Raising a lower bound a few operators at a time: 6 electrons in 5 orbitals of diazomethane with its C–H5 bond stretched to 1.90 Å

Diazomethane (CH₂N₂, SMILES C=[N+]=[N-], with its heavy atoms numbered from the left), with its C–H5 bond stretched from 1.07 to 1.90 Å. Bond lengths in Å: N2–N3 1.13; C–H4 1.07. We keep 6 electrons in 5 localized RHF/cc-pVDZ orbitals, and freeze the other 16. Filled in the mean field: 1 = σ(C–H4), 2 = π(N2–N3), 3 = σ(C–H5). Empty: 4 = σ*(C–H5), 5 = σ*(C–H4).

Let a_p and b_p remove an up and a down electron from orbital p, and E_pq = a_p†a_q + b_p†b_q. Then H = Σ h_pq E_pq + ½ Σ (pq|rs) (E_pq E_rs − δ_qr E_ps) is defined by these rounded integrals, with h_pq = h_qp and (pq|rs) = (qp|rs) = (rs|pq). Any others are set to zero. That can drop small repulsion integrals, apart from their mean field, which we add to h. With that and the rounding, this H is only a model of the active space. Energies are in millihartree.
h11 = −2554, h22 = −1948, h33 = −1993, h44 = −1774, h55 = −1593, h13 = −61, h14 = −11, h15 = −193, h34 = −306, h35 = −17, h45 = −37
(11|11) = 703, (11|22) = 221, (11|33) = 337, (11|44) = 363, (11|55) = 642, (22|22) = 579, (22|33) = 204, (22|44) = 209, (22|55) = 217, (33|33) = 474, (33|44) = 484, (33|55) = 328, (44|44) = 528, (44|55) = 355, (55|55) = 645
(12|12) = 4, (13|13) = 19, (14|14) = 22, (15|15) = 147, (23|23) = 2, (24|24) = 2, (25|25) = 2, (34|34) = 160, (35|35) = 17, (45|45) = 18
(11|13) = −17, (11|14) = −22, (11|15) = 25, (11|34) = 118, (11|35) = 36, (11|45) = −5, (22|13) = −6, (22|14) = −5, (22|15) = 26, (22|34) = 42, (22|35) = −9, (22|45) = −16, (33|13) = 31, (33|14) = 26, (33|15) = 60, (33|34) = 6, (33|35) = −14, (33|45) = −2, (44|13) = 28, (44|14) = 24, (44|15) = 78, (44|34) = 5, (44|35) = −16, (44|45) = −8, (55|13) = −19, (55|14) = −20, (55|15) = −7, (55|34) = 115, (55|35) = 34, (55|45) = −8
(12|25) = 2, (13|14) = 19, (13|15) = 23, (13|34) = 9, (13|35) = 2, (13|45) = 8, (14|15) = 12, (14|34) = 6, (14|35) = 4, (14|45) = 11, (15|34) = 40, (15|35) = −19, (15|45) = −16, (23|24) = 2, (34|35) = 5, (34|45) = −17, (35|45) = 14

E₀ is the lowest energy of this finite-basis H for 6 electrons with total spin 0. ⟨H⟩ is linear in the moments γ_pq = ⟨E_pq⟩ and Γ(pq|rs) = ⟨E_pq E_rs⟩ − δ_qr γ_ps, the spin-free one- and two-electron reduced density matrices (RDMs). As H is real, we can take the state to be real, with γ_pq = γ_qp and Γ(pq|rs) = Γ(rs|pq) = Γ(qp|sr). Minimizing ⟨H⟩ over all values of the moments that meet a chosen set of necessary conditions is a semidefinite program, and gives a lower bound (the variational 2-RDM method, or bootstrap).

Our operators are the excitations E_pq, the triplet excitations M_pq = √6 b_p†a_q, the singlet pairs S_pq = b_q a_p + b_p a_q, the triplet pairs T_pq = √6 a_q a_p, the hole pairs S† and T†, and c_p = √2 a_p and c†. The square roots only clear fractions. Averaging a state over all directions of its spin leaves γ and Γ unchanged, so we always do so, for trial states too. Then γ and Γ determine the averages of our operators' products. Normal ordering gives
⟨E_pq†E_rs⟩ = δ_pr γ_qs + Γ(qp|rs)
⟨M_pq†M_rs⟩ = 3δ_pr γ_qs − Γ(qp|rs) − 2Γ(qs|rp)
⟨S_pq†S_rs⟩ = Γ(pr|qs) + Γ(ps|qr)
⟨T_pq†T_rs⟩ = Γ(pr|qs) − Γ(ps|qr)
For holes, add 2δ_pq w_rs + 2δ_rs w_pq − δ_ps w_rq − δ_rq w_ps to each Γ(pq|rs), where w = δ − γ.

The N-representability conditions that we impose are:
- Sum rules, two for the number of electrons and one for the total spin: Σ γ_pp = 6, Σ_r Γ(pq|rr) = 5γ_pq and Σ_r Γ(pr|rq) = −γ_pq.
- Box bounds: 0 ≤ γ_pp ≤ 2, 0 ≤ Γ(pp|qq) ≤ 4, and any other γ is within ±1 and Γ within ±2.
- ⟨A†A⟩ ≥ 0 for each single operator A above.
- The square O†O has ⟨O†O⟩ ≥ 0 for every real combination O of the operators in a chosen basis, so that their moment matrix ⟨A†B⟩ is positive semidefinite. It has a block for each type of operator, and the constant 1 counts as type E. Complete blocks give the P (S, T), Q (S†, T†) and G (E, M) conditions.

This H is small enough to diagonalize, so we do that first. To make a trial state, we take the main kets of the exact lowest state, and optimize and round their amplitudes. This trial state, which we don't normalize, gives an upper bound. In its kets, pq creates the singlet pair a_p†b_q† + a_q†b_p†, and pp creates a_p†b_p†.
ψ = 200|11 22 33⟩ − 50|11 22 44⟩ − 16|22 33 55⟩ − 5|11 22 45⟩ + 4|22 44 55⟩ − 3|13 22 55⟩ − 3|15 22 34⟩ − 2|11 22 55⟩ − 2|22 33 44⟩ − 2|22 33 45⟩ + |22 35 44⟩
Its energy is U ≈ −8291.645, and its correlation energy, counted from its first ket, is 56. The orbitals hold 1.99, 2.00, 1.88, 0.12 and 0.02 electrons, each rounded separately. By the gap we mean U minus the lower bound, and by a gain or loss a rise or fall of the lower bound. We also solve with complete blocks beforehand, and use that bound and E₀ to judge our progress and decide when to stop.

We start from 47 operators, and add 7 by a quick search that, after each solve, takes the candidate with the highest estimated gain per operator. That gives this basis:
Complete blocks: c, c†
Block E: 1, E11, E13, E14, E15, E22, E33, E34, E43, E44, E51, E55
Block M: M11, M13, M15, M22, M33, M34, M35, M41, M43, M44, M51, M54, M55
Block S: S11, S15, S22, S33, S34, S35, S44, S55
Block S†: S11†, S15†, S22†, S33†, S34†, S44†, S55†
Block T: T15, T34
Block T†: T15†, T34†
The bound is then −8314.93.

At each step we look for single operators or small groups that would rule out the current minimizer, and shortlist them, mainly by cheap estimates that use ψ. We try each candidate by solving again, and keep the one that raises the bound most per operator. Those that we show or work through are picked afterwards: the winner, and a sample that favours large gains and violations. Choices are made before rounding, and ties or very near ties are broken arbitrarily. Gains, losses and computed bounds follow from the rounded gaps, so a very small gain or loss shows as zero. Moments, matrix entries, weights and other diagnostics are each rounded from unrounded values, so they can disagree in the last digits, or show as zero when small. Numbers are computed in floating point unless they are called proved. Proved bounds are rounded outwards, and the windows between them come from the printed numbers, as do percentages. By the minimizer we mean the optimal moments, taken near their analytic centre if they aren't unique.

The dual solution is a certificate: it writes ⟨H⟩ as the bound plus nonnegative terms, such as weighted squares. A term's slack is its value in ψ, so the slacks add up to the gap and show where the bound, or ψ, falls short. In a tight certificate, an operator's square can therefore have a large weight only if the operator nearly annihilates ψ. A certificate's split into squares isn't unique, so squares that we quote in different places can come from different splits. If a square averages to −v at the minimizer, forcing it up to zero should raise the bound by about kv²/2, where k is its stiffness. A new operator often gains more than that, since it allows other squares too. One extra solve gives the stiffness of every square: 1/k = gᵀ(∇²Φ)⁻¹g, where g is the gradient of that average with respect to the independent moments, and Φ = −μ Σ log det is the interior-point solver's barrier, summed over the blocks and scalar inequalities, at the central path's point with μ = gap/200.

Step 1. The gap is 23.28. We try 25 candidates, and show 9.
Slack in each block or other part of the certificate, leaving out any that rounds to zero: E 5.7, M 10.1, S 3.6, S† 0.9, c 3.0.
Terms with most slack, taking at most one from each block: the square of M55 − 0.28 M15 + 0.24 M33 − 0.19 M35 + … with weight 93 has 4.1; the square of S35 + 0.99 S55 − 0.42 S15 − 0.26 S34 + … with weight 69 has 3.1.
The off-diagonal moments that lower the minimizer's energy most, relative to ψ, are Γ(15|15) = −0.23 (−0.16 in ψ; coefficient 147 in ⟨H⟩, counting every term with this moment), Γ(34|34) = −0.53 (−0.47 in ψ; coefficient 160 in ⟨H⟩), Γ(11|34) = −0.034 (0.000 in ψ; coefficient 236 in ⟨H⟩) and Γ(15|34) = −0.14 (−0.06 in ψ; coefficient 80 in ⟨H⟩).
add | lowest eigenvector of the enlarged matrix | eigenvalue −v | eigenvector's square in ψ | k | kv²/2 | gain
E41 | 0.7 E14 + 0.5 E44 − 0.3 E11 + 0.1 E41 + … | −0.022 | 0.038 | 2600 | 0.63 | 1.58
E45 | 0.7 E45 − 0.6 E15 − 0.2 E55 − 0.2 E44 + … | −0.23 | 0.012 | 280 | 7.4 | 10.31
E54 | 0.6 E55 − 0.6 E54 − 0.4 E13 + 0.2 E15 + … | −0.11 | 0.044 | 970 | 5.9 | 8.82
M14 | 0.7 M14 + 0.5 M55 − 0.4 M44 − 0.2 M22 + … | −0.49 | 0.005 | 59 | 7.1 | 5.82
M31 | 0.6 M15 − 0.5 M31 − 0.4 M34 − 0.4 M13 + … | −0.15 | 0.083 | 170 | 1.9 | 3.68
M45 | 0.7 M45 + 0.5 M55 − 0.3 M44 + 0.2 M15 + … | −0.35 | 0.033 | 120 | 7.4 | 10.04
S45 | 0.7 S45 − 0.5 S15 − 0.5 S55 + 0.2 S44 + … | −0.24 | 0.011 | 260 | 7.5 | 9.27
T45 | 0.8 T15 + 0.6 T45 + 0.06 T34 | −0.19 | 0.005 | 210 | 3.8 | 3.72
T13†, T14†, T35† | 0.6 T14† + 0.5 T34† + 0.5 T15† + 0.4 T13† + … | −0.16 | 0.016 | 150 | 1.9 | 4.68
We keep E45, which moves an electron from σ*(C–H4) to σ*(C–H5). Since E45 takes an electron from the nearly empty σ*(C–H4), it nearly annihilates ψ, and its square averages to only 0.016 there. The new certificate has E45 in the square of E45 − 0.34 E55 − 0.25 E34 − 0.11 E44 − 0.18 + …, with weight 114, and its cross terms with E45 supply −66 of the coefficient −74 of γ45 in ⟨H⟩.

Step 2. The gap is 12.97. We try 25 candidates, and show 11.
Terms with most slack: the square of S35 + 0.9 S55 − 0.37 S15 + 0.3 S44 + … with weight 84 has 2.8; the square of E45 − 0.57 E55 − 0.54 E34 − 0.52 E15 + … with weight 102 has 2.2; the square of M35 + 0.71 M55 + 0.33 M15 − 0.25 M34 + … with weight 53 has 2.1.
(a) The minimizer has Γ(13|45) = −0.06 (−0.01 in ψ; coefficient 16 in ⟨H⟩) and Γ(45|55) = 0.032 (0.002 in ψ; coefficient −16 in ⟨H⟩). For A = E13, B = E54 and C = E55,
⟨A†A⟩ = γ33 + Γ(13|31) = 0.019
⟨A†B⟩ = Γ(13|45) = −0.060, ⟨B†B⟩ = γ44 + Γ(45|54) = 0.12
⟨A†C⟩ = Γ(13|55) = 0.001, ⟨B†C⟩ = γ45 + Γ(45|55) = 0.076, ⟨C†C⟩ = γ55 + Γ(55|55) = 0.07
So O = A + 0.7B − 0.6C has ⟨O†O⟩ = −0.046, against 0.055 in ψ.
Adding E54 would give the enlarged matrix the lowest eigenvalue −0.042, whose eigenvector's square has stiffness 2000, which suggests a gain of 1.8. It gains 4.72.
(b) The minimizer has Γ(34|35) = −0.13 (−0.05 in ψ; coefficient 10 in ⟨H⟩) and Γ(33|33) = 1.864 (1.878 in ψ). For A = S33†, B = S44† and C = S45†,
⟨A†A⟩ = 4 − 4γ33 + 2Γ(33|33) = 0.259
⟨A†B⟩ = 2Γ(34|34) = −0.955, ⟨B†B⟩ = 4 − 4γ44 + 2Γ(44|44) = 3.73
⟨A†C⟩ = 2Γ(34|35) = −0.25, ⟨B†C⟩ = −2γ45 + 2Γ(44|45) = −0.07, ⟨C†C⟩ = 2 − γ44 − γ55 + Γ(44|55) + Γ(45|54) = 1.85
So O = A + 0.26B + 0.1C has ⟨O†O⟩ = −0.021, against 0.0056 in ψ.
Adding S45† would give eigenvalue −0.050 and stiffness 1100, so we expect 1.4. It gains 1.83.
Gains from other candidates: E31 → 3.13; M31 → 1.52; M45 → 2.64; S14 → 0.25; S45 → 2.61; T14 → 0.72; T14† → 1.32; T14† and T35† → 3.64; T35† → 0.24.
We keep E54, which moves an electron from σ*(C–H5) to σ*(C–H4). The new certificate has E54 in the square of E33 + 0.95 E44 + 0.43 E54 − 0.34 E15 − 0.87 + …, with weight 92, and its cross terms with E54 supply −27 of the coefficient −32 of Γ(15|45) in ⟨H⟩.

Step 3. The gap is 8.25. We try 24 candidates, and show 11.
Slack by part: E 3.3, M 2.0, S 2.6, S† 0.4.
Terms with most slack: the square of S35 + 0.85 S55 − 0.63 S15 + 0.14 S44 + … with weight 101 has 2.4; the square of E34 + 0.95 E13 + 0.66 E33 − 1.09 + … with weight 57 has 1.5; the square of M15 − 0.97 M35 + 0.52 M11 − 0.38 M55 + … with weight 60 has 0.9.
(a) The minimizer has Γ(13|15) = −0.076 (0.00 in ψ; coefficient 46 in ⟨H⟩), γ11 = 1.98, γ55 = 0.026, Γ(13|31) = −1.85, Γ(13|51) = 0.02, Γ(15|15) = −0.18 and Γ(15|51) = −0.002. For O = E15 + 0.5 E31 + 0.1 E51,
⟨O†O⟩ = [γ55 + Γ(15|51)] + 0.25[γ11 + Γ(13|31)] + 0.01[γ11 + Γ(15|51)] + Γ(13|15) + 0.2Γ(15|15) + 0.1Γ(13|51) = 0.024 + 0.033 + 0.020 − 0.076 − 0.036 + 0.002 = −0.033, against 0.031 in ψ.
Adding E31 would give eigenvalue −0.040 and stiffness 1800, so we expect 1.4. It gains 2.63.
(b) The minimizer has γ45 = 0.025 (0.013 in ψ; coefficient −74 in ⟨H⟩) and Γ(14|51) = −0.019 (−0.011 in ψ; coefficient 24 in ⟨H⟩). For A = S15† and B = S14†,
⟨A†A⟩ = 2 − γ11 − γ55 + Γ(11|55) + Γ(15|51) = 0.002
⟨A†B⟩ = −γ45 + Γ(11|45) + Γ(14|51) = −0.021, ⟨B†B⟩ = 2 − γ11 − γ44 + Γ(11|44) + Γ(14|41) = 0.017
So O = A + 0.7B has ⟨O†O⟩ = −0.019, against 0.0073 in ψ.
Adding S14† would give eigenvalue −0.014 and stiffness 1500, so we expect 0.15. It gains 0.50.
(c) The minimizer has Γ(13|15) = −0.08 (0.00 in ψ; coefficient 46 in ⟨H⟩) and Γ(11|35) = −0.05 (0.00 in ψ; coefficient 72 in ⟨H⟩). For A = M15, B = M13 and C = M31,
⟨A†A⟩ = 3γ55 − 2Γ(11|55) − Γ(15|51) = 0.07
⟨A†B⟩ = 3γ35 − 2Γ(11|35) − Γ(13|51) = 0.03, ⟨B†B⟩ = 3γ33 − 2Γ(11|33) − Γ(13|31) = 0.05
⟨A†C⟩ = −3Γ(13|15) = 0.23, ⟨B†C⟩ = −3Γ(13|13) = −0.09, ⟨C†C⟩ = 3γ11 − 2Γ(11|33) − Γ(13|31) = 0.37
So O = A − 0.6B − 0.6C has ⟨O†O⟩ = −0.16, against 0.16 in ψ.
Adding M31 would give eigenvalue −0.12 and stiffness 180, so we expect 1.3. It gains 2.25.
Gains from other candidates: E35 → 2.17; M14 → 0.33; M45 → 0.90; S14 → 0.10; S45 → 1.32; S35† → 2.00; S45† → 0.95; T35 → 0.53.
We keep E31, which moves an electron from σ(C–H4) to σ(C–H5).

Step 4. The gap is 5.62. We try 27 candidates.
Terms with most slack: the square of E15 + 0.7 E55 + 0.59 E11 − 0.57 + … with weight 169 has 1.1; the square of S15 − 0.84 S35 − 0.32 S55 + 0.16 S44 + … with weight 94 has 1.1.
As a check, we then solve for each operator not yet in block M, with these gains: M12 → 0.00; M14 → 0.36; M21 → 0.00; M23 → 0.00; M24 → 0.00; M25 → 0.00; M31 → 0.33; M32 → 0.00; M42 → 0.00; M45 → 0.57; M52 → 0.00; M53 → 1.53.
And for each not yet in block S†: S12† → 0.00; S13† → 0.19; S14† → 0.12; S23† → 0.00; S24† → 0.00; S25† → 0.00; S35† → 0.12; S45† → 0.80.
And for each not yet in block T: T12 → 0.00; T13 → 0.09; T14 → 0.03; T23 → 0.00; T24 → 0.00; T25 → 0.00; T35 → 0.15; T45 → 0.04.
And for each not yet in block T†: T12† → 0.00; T13† → 0.01; T14† → 0.15; T23† → 0.00; T24† → 0.00; T25† → 0.00; T35† → 0.02; T45† → 0.11.
The best of these is also the best of our candidates. We keep M53, which moves an electron from σ(C–H5) to σ*(C–H4) and flips its spin.

Step 5. The gap is 4.09. We try 25 candidates, and show 10.
Slack by part: E 2.11, M 1.01, S 0.51, S† 0.35, T† 0.11.
Terms with most slack: the square of E15 + 0.41 E55 + 0.31 E11 − 0.25 E13 + … with weight 258 has 1.0; the square of M15 + 0.23 M55 − 0.17 M35 + 0.13 M11 + … with weight 119 has 0.5; the square of S15 − 0.45 S35 + 0.18 S44 + 0.09 S34 + … with weight 102 has 0.37.
(a) The minimizer has Γ(15|43) = 0.031 (0.018 in ψ; coefficient 80 in ⟨H⟩). For A = E34, B = E15, C = E43 and D = E53,
⟨A†A⟩ = γ44 + Γ(34|43) = 0.1250
⟨A†B⟩ = Γ(15|43) = 0.0306, ⟨B†B⟩ = γ55 + Γ(15|51) = 0.0196
⟨A†C⟩ = Γ(34|34) = −0.4738, ⟨B†C⟩ = Γ(15|34) = −0.092, ⟨C†C⟩ = γ33 + Γ(34|43) = 1.873
⟨A†D⟩ = Γ(34|35) = −0.070, ⟨B†D⟩ = Γ(15|35) = 0.049, ⟨C†D⟩ = Γ(34|53) = −0.01, ⟨D†D⟩ = γ33 + Γ(35|53) = 1.86
So O = A − 0.6B + 0.23C + 0.05D has ⟨O†O⟩ = −0.0037, against 0.0019 in ψ.
Adding E53 would give eigenvalue −0.0040 and stiffness 54000, so we expect 0.43. It gains 0.64.
(b) The minimizer has Γ(45|55) = 0.0148 (0.002 in ψ; coefficient −16 in ⟨H⟩), Γ(44|55) = 0.012, Γ(45|54) = −0.005 and Γ(55|55) = 0.018. For O = S45 − 0.6 S55,
⟨O†O⟩ = [Γ(44|55) + Γ(45|54)] + 0.72Γ(55|55) − 2.4Γ(45|55) = 0.0070 + 0.0130 − 0.0355 = −0.0155, against 0.010 in ψ.
Adding S45 would give eigenvalue −0.023 and stiffness 1200, so we expect 0.32. It gains 0.54.
(c) The minimizer has Γ(14|44) = 0.016 (0.000 in ψ; coefficient 48 in ⟨H⟩), γ44 = 0.127, Γ(11|44) = 0.239, Γ(14|41) = −0.12 and Γ(44|44) = 0.125. For O = M44 + 0.8 M14,
⟨O†O⟩ = [3γ44 − 3Γ(44|44)] + 0.64[3γ44 − 2Γ(11|44) − Γ(14|41)] − 4.8Γ(14|44) = 0.006 + 0.015 − 0.077 = −0.056, against 0.0090 in ψ.
Adding M14 would give eigenvalue −0.067 and stiffness 45, so we expect 0.10. It gains 0.37.
Gains from other candidates: E35 → 0.57; M31 → 0.31; M45 → 0.49; S45† → 0.46; T12† and T24† → 0.07; T23† and T25† → 0.01; T35† → 0.06.
We keep E53, which moves an electron from σ(C–H5) to σ*(C–H4).

Step 6. The gap is 3.45. We try 24 candidates, and show 8.
Off the diagonal, the energy is lowered most by Γ(15|34) = −0.083 (−0.057 in ψ; coefficient 80 in ⟨H⟩), Γ(14|14) = −0.09 (−0.02 in ψ; coefficient 22 in ⟨H⟩) and Γ(15|44) = −0.009 (0.000 in ψ; coefficient 156 in ⟨H⟩).
add | eigenvector | −v | in ψ | k | kv²/2 | gain
E41 | 0.8 E14 + 0.6 E15 + 0.2 E34 + 0.06 E41 + … | −0.0059 | 0.0076 | 17000 | 0.30 | 0.54
M14 | 0.7 M14 + 0.5 M44 − 0.3 M22 − 0.3 M33 + … | −0.063 | 0.0072 | 52 | 0.10 | 0.32
M45 | 0.6 M45 + 0.6 M55 − 0.4 M44 − 0.3 M33 + … | −0.051 | 0.018 | 300 | 0.39 | 0.54
S45 | 0.7 S45 − 0.5 S55 + 0.4 S44 − 0.1 S34 + … | −0.027 | 0.0049 | 1000 | 0.36 | 0.50
S13† | 0.7 S13† + 0.7 S34† + 0.2 S15† − 0.05 S11† + … | −0.021 | 0.0019 | 130 | 0.03 | 0.13
S14† | 0.6 S14† − 0.6 S11† + 0.5 S15† − 0.3 S33† + … | −0.012 | 0.0088 | 260 | 0.02 | 0.18
S45† | 0.8 S11† + 0.6 S33† + 0.2 S44† + 0.09 S45† + … | −0.014 | 0.0077 | 3700 | 0.36 | 0.40
T13† | 0.8 T34† − 0.6 T13† + … | −0.0080 | 0.0048 | 520 | 0.02 | 0.03
We keep E41, which moves an electron from σ(C–H4) to σ*(C–H5).

Step 7. The gap is 2.906. We try 22 candidates, and show 9.
Terms with most slack: the square of E15 + 0.52 E55 − 0.42 E33 + 0.41 E11 + … with weight 218 has 0.7; the square of M55 + 0.65 M11 + 0.47 M15 − 0.41 M33 + … with weight 38 has 0.36; the square of S11† + 0.21 S34† + 0.2 S15† + 0.19 S22† + … with weight 47 has 0.26.
add | eigenvector | −v | in ψ | k | kv²/2 | gain
E35 | 0.7 E35 + 0.5 E34 − 0.3 E15 + 0.2 E11 + … | −0.015 | 0.0018 | 3500 | 0.39 | 0.648
M14 | 0.7 M14 + 0.5 M44 − 0.3 M15 − 0.3 M22 + … | −0.061 | 0.0042 | 63 | 0.12 | 0.339
M45 | 0.6 M45 + 0.6 M55 − 0.4 M44 − 0.3 M33 + … | −0.050 | 0.018 | 350 | 0.44 | 0.478
S13 | 0.9 S55 + 0.4 S44 − 0.3 S15 − 0.03 S13 + … | −0.0017 | 0.0013 | 34000 | 0.049 | 0.061
S45 | 0.7 S45 − 0.6 S55 + 0.3 S44 − 0.1 S34 + … | −0.030 | 0.0024 | 820 | 0.37 | 0.392
S13† | 0.7 S13† + 0.7 S34† + 0.2 S15† − 0.07 S11† + … | −0.020 | 0.0018 | 72 | 0.014 | 0.133
T12†, T24† | 0.7 T12† + 0.7 T24† | −0.014 | 0 | 450 | 0.044 | 0.043
T12†, T24†, T25† | 0.7 T24† + 0.6 T12† + 0.3 T25† | −0.016 | 0 | 550 | 0.070 | 0.105
T14† | 0.8 T15† + 0.4 T14† + 0.3 T34† | −0.0075 | 0.0039 | 5400 | 0.15 | 0.116
We keep E35, which moves an electron from σ*(C–H4) to σ(C–H5). Since E35 takes an electron from the nearly empty σ*(C–H4), it nearly annihilates ψ, and its square averages to only 0.0030 there. The new certificate has E35 in the square of E35 − 0.83 E15 + 0.67 E11 − 1.5 + …, with weight 38.

Step 8. The gap is 2.258. We try 22 candidates, and show 11.
(a) The minimizer has γ44 = 0.126 (0.120 in ψ). For A = T34†, B = T14† and C = T35†,
⟨A†A⟩ = 6 − 3γ33 − 3γ44 + Γ(33|44) − Γ(34|43) = 0.0003
⟨A†B⟩ = −3γ13 + Γ(13|44) − Γ(14|43) = −0.004, ⟨B†B⟩ = 6 − 3γ11 − 3γ44 + Γ(11|44) − Γ(14|41) = 0.04
⟨A†C⟩ = −3γ45 + Γ(33|45) − Γ(34|53) = −0.038, ⟨B†C⟩ = Γ(13|45) − Γ(15|43) = −0.04, ⟨C†C⟩ = 6 − 3γ33 − 3γ55 + Γ(33|55) − Γ(35|53) = 0.36
So O = A + 0.2B + 0.1C has ⟨O†O⟩ = −0.0053, against 0.00019 in ψ.
Adding T14† and T35† would give eigenvalue −0.0079 and stiffness 6400, so we expect 0.20. They gain 0.527, and separately they gain 0.039 and 0.139.
(b) The minimizer has Γ(23|25) = −0.005 (0.000 in ψ; coefficient 0 in ⟨H⟩). For A = S22† and B = S35†,
⟨A†A⟩ = 4 − 4γ22 + 2Γ(22|22) = 0.0000
⟨A†B⟩ = 2Γ(23|25) = −0.0106, ⟨B†B⟩ = 2 − γ33 − γ55 + Γ(33|55) + Γ(35|53) = 0.12
So O = A + 0.1B has ⟨O†O⟩ = −0.00092, against 0.0012 in ψ.
Adding S35† would give eigenvalue −0.0039 and stiffness 150, so we expect 0.001. It gains 0.084.
(c) The minimizer has Γ(14|22) = −0.013 (0.000 in ψ; coefficient −10 in ⟨H⟩) and γ14 = −0.007 (0.000 in ψ; coefficient −22 in ⟨H⟩). For A = M14, B = M22 and C = M11,
⟨A†A⟩ = 3γ44 − 2Γ(11|44) − Γ(14|41) = 0.014
⟨A†B⟩ = −2Γ(12|24) − Γ(14|22) = 0.025, ⟨B†B⟩ = 3γ22 − 3Γ(22|22) = 0.000
⟨A†C⟩ = 3γ14 − 3Γ(11|14) = −0.020, ⟨B†C⟩ = −Γ(11|22) − 2Γ(12|21) = 0, ⟨C†C⟩ = 3γ11 − 3Γ(11|11) = 0.01
So O = A − B + 0.6C has ⟨O†O⟩ = −0.056, against 0.0068 in ψ.
Adding M14 would give eigenvalue −0.051 and stiffness 98, so we expect 0.13. It gains 0.328.
Gains from other candidates: M45 → 0.322; S14 → 0.056; S45† → 0.092; T14 and T45 → 0.161; T35 → 0.040; T12† and T24† → 0.036; T14† → 0.039; T35† → 0.139.
We keep M14, which moves an electron from σ*(C–H5) to σ(C–H4) and flips its spin. The new certificate has M14 in the square of M55 + 0.67 M11 + 0.61 M14 − 0.59 M15 + …, with weight 13, and its cross terms with M14 supply −27 of the coefficient −74 of γ45 in ⟨H⟩.

Step 9. The gap is 1.930. We try 21 candidates, and show 12.
Slack by part: E 1.14, M 0.25, S 0.14, S† 0.28, T† 0.12.
Terms with most slack: the square of E55 + 0.98 E15 + 0.83 E11 − 0.63 + … with weight 137 has 0.66; the square of S11† + 0.25 S15† + 0.24 S34† + 0.2 S33† + … with weight 44 has 0.27.
(a) The minimizer has Γ(45|55) = 0.0069 (0.002 in ψ; coefficient −16 in ⟨H⟩), Γ(11|11) = 1.98, Γ(14|15) = −0.032, Γ(15|15) = −0.164, Γ(44|55) = 0.010, Γ(45|54) = −0.002 and Γ(55|55) = 0.0143. For O = S55 − 0.8 S45 + 0.07 S11,
⟨O†O⟩ = 2Γ(55|55) + 0.64[Γ(44|55) + Γ(45|54)] + 0.0098Γ(11|11) − 3.2Γ(45|55) + 0.28Γ(15|15) − 0.224Γ(14|15) = 0.0286 + 0.0051 + 0.0194 − 0.0221 − 0.0459 + 0.0072 = −0.0077, against 0.0040 in ψ.
Adding S45 would give eigenvalue −0.0068 and stiffness 620, so we expect 0.014. It gains 0.089.
(b) The minimizer has Γ(34|34) = −0.4727 (−0.4692 in ψ; coefficient 160 in ⟨H⟩) and γ44 = 0.125 (0.120 in ψ). For A = S33†, B = S44† and C = S45†,
⟨A†A⟩ = 4 − 4γ33 + 2Γ(33|33) = 0.2406
⟨A†B⟩ = 2Γ(34|34) = −0.9454, ⟨B†B⟩ = 4 − 4γ44 + 2Γ(44|44) = 3.747
⟨A†C⟩ = 2Γ(34|35) = −0.098, ⟨B†C⟩ = −2γ45 + 2Γ(44|45) = −0.01, ⟨C†C⟩ = 2 − γ44 − γ55 + Γ(44|55) + Γ(45|54) = 1.87
So O = A + 0.25B + 0.05C has ⟨O†O⟩ = −0.0033, against 0.00051 in ψ.
Adding S45† would give eigenvalue −0.0066 and stiffness 11000, so we expect 0.24. It gains 0.230.
Gains from other candidates: E25 and E32 → 0.000; M31 → 0.141; M45 → 0.206; S13 → 0.034; S13† → 0.008; S14† → 0.021; S35† → 0.089; T14 → 0.168; T14† and T35† → 0.389; T35† → 0.176.
We keep S45†, which puts a singlet pair into σ*(C–H5) and σ*(C–H4).

Step 10. The gap is 1.700. We try 22 candidates, and show 7.
(a) The minimizer has Γ(45|55) = 0.005 (0.002 in ψ; coefficient −16 in ⟨H⟩). For A = S55, B = S45, C = S11 and D = S13,
⟨A†A⟩ = 2Γ(55|55) = 0.0282
⟨A†B⟩ = 2Γ(45|55) = 0.0109, ⟨B†B⟩ = Γ(44|55) + Γ(45|54) = 0.008
⟨A†C⟩ = 2Γ(15|15) = −0.328, ⟨B†C⟩ = 2Γ(14|15) = −0.054, ⟨C†C⟩ = 2Γ(11|11) = 3.96
⟨A†D⟩ = 2Γ(15|35) = 0.057, ⟨B†D⟩ = Γ(14|35) + Γ(15|34) = −0.06, ⟨C†D⟩ = 2Γ(11|13) = 0.00, ⟨D†D⟩ = Γ(11|33) + Γ(13|31) = 1.87
So O = A − 0.7B + 0.07C − 0.05D has ⟨O†O⟩ = −0.010, against 0.0006 in ψ.
Adding S13 and S45 would give eigenvalue −0.0071 and stiffness 4000, so we expect 0.10. They gain 0.259, and separately they gain 0.070 and 0.047.
(b) The minimizer has Γ(11|55) = 0.0023 (0.0044 in ψ) and Γ(15|51) = 0.0011 (−0.0009 in ψ; coefficient 147 in ⟨H⟩). For A = T15, B = T35 and C = T14,
⟨A†A⟩ = Γ(11|55) − Γ(15|51) = 0.0011
⟨A†B⟩ = Γ(13|55) − Γ(15|53) = 0.003, ⟨B†B⟩ = Γ(33|55) − Γ(35|53) = 0.04
⟨A†C⟩ = Γ(11|45) − Γ(14|51) = 0.036, ⟨B†C⟩ = Γ(13|45) − Γ(15|43) = −0.04, ⟨C†C⟩ = Γ(11|44) − Γ(14|41) = 0.35
So O = A − 0.2B − 0.1C has ⟨O†O⟩ = −0.0038, against 0.00019 in ψ.
Adding T14 and T35 would give eigenvalue −0.0060 and stiffness 11000, so we expect 0.20. They gain 0.339, and separately they gain 0.138 and 0.031.
Gains from other candidates: E25 and E32 → 0.000; M45 → 0.143; S35† → 0.108; T14 → 0.138; T35† → 0.118.
We keep T14 and T35.

With 11 operators added, the bound is −8293.006 and the gap is 1.361. We stop here, because little is left to gain in this way.

To judge what completing one block would gain, we can add up kv²/2 over the negative eigenvectors that it would have at the last minimizer:
block | lowest eigenvalue | Σ kv²/2 | gain
E | −0.0059 | <0.001 | 0.014
M | −0.015 | 0.046 | 0.179
S | −0.0070 | 0.071 | 0.174
S† | −0.021 | 0.003 | 0.150
T | −0.000080 | 0.002 | 0.006
T† | −0.0029 | 0.014 | 0.033
Completing every block, which gives all of P, Q and G, would leave a gap of 0.970. Adding the T1 and T2 conditions as well, ⟨O†O + OO†⟩ ≥ 0 for every cubic O, would leave 0.261.

To see which of the first 9 choices still matter, we take each out of the final basis in turn:
operators | gain when added | loss if removed now
E45 | 10.31 | 0.539
E54 | 4.72 | 1.302
E31 | 2.63 | 1.70
M53 | 1.53 | 0.216
E53 | 0.64 | 0.575
E41 | 0.54 | 0.374
E35 | 0.648 | 0.720
M14 | 0.328 | 0.403
S45† | 0.230 | 0.211

Call an orbital full if it holds over 1.5 electrons in ψ, empty if under 0.5, and otherwise half-full. This is what the bound loses when a whole class of operators is taken out of the basis, leaving aside the constant and any linear operators:
block | takes electrons from | puts them into | operators | loss
E | full | full | 5 | 127.3
E | empty | full | 4 | 69.5
E | full | empty | 4 | 35.4
E | empty | empty | 4 | 6.38
M | full | full | 4 | 0.580
M | empty | full | 4 | 2.13
M | full | empty | 4 | 1.96
M | empty | empty | 3 | 0.517
S | full, full | – | 3 | 1.236
S | empty, full | – | 3 | 0.637
S | empty, empty | – | 2 | 1.247
S† | – | full, full | 3 | 9.41
S† | – | empty, full | 2 | 0.952
S† | – | empty, empty | 3 | 1.501
T | empty, full | – | 4 | 0.339
T† | – | empty, full | 2 | 0.000

The sum-of-squares certificate for the conditions that we chose, rounded to rational numbers and verified in exact arithmetic, proves E₀ ≥ −8293.006. These are some of its main squares:
weight | operator | slack
461 | E15 − 0.13 E35 + 0.1 E44 − 0.18 + … | 0.32
229 | E33 + E44 + 0.37 E11 − 2.73 + … | 0.12
192 | E34 + 0.35 E11 + 0.34 E55 − 0.69 + … | 0.16
164 | E55 + 0.95 E11 − 0.34 E13 − 1.9 + … | 0.22
15 | M34 + 0.33 M14 − 0.25 M43 − 0.18 M55 + … | 0.02
14 | S44 + 0.54 S55 + 0.36 S34 + 0.35 S15 + … | 0.04
The sum E33 + E44 counts the electrons in σ(C–H5) and σ*(C–H5) together, and that number fluctuates much less than its parts: its variance is 0.0026 in ψ, against 0.23 for E33 alone.
The sum E11 + E55 counts the electrons in σ(C–H4) and σ*(C–H4) together, and that number fluctuates much less than its parts: its variance is 0.0026 in ψ, against 0.028 for E11 alone.
The sum E11 + E55 counts the electrons in σ(C–H4) and σ*(C–H4) together, and that number fluctuates much less than its parts: its variance is 0.0026 in ψ, against 0.029 for E55 alone.

With the trial state, we have proved −8293.006 ≤ E₀ ≤ −8291.644, a window of 1.362, or 2.4% of ψ's correlation energy. Our earlier diagonalization gave E₀ ≈ −8291.905, so the lower bound is off by 1.101 and the upper by 0.261.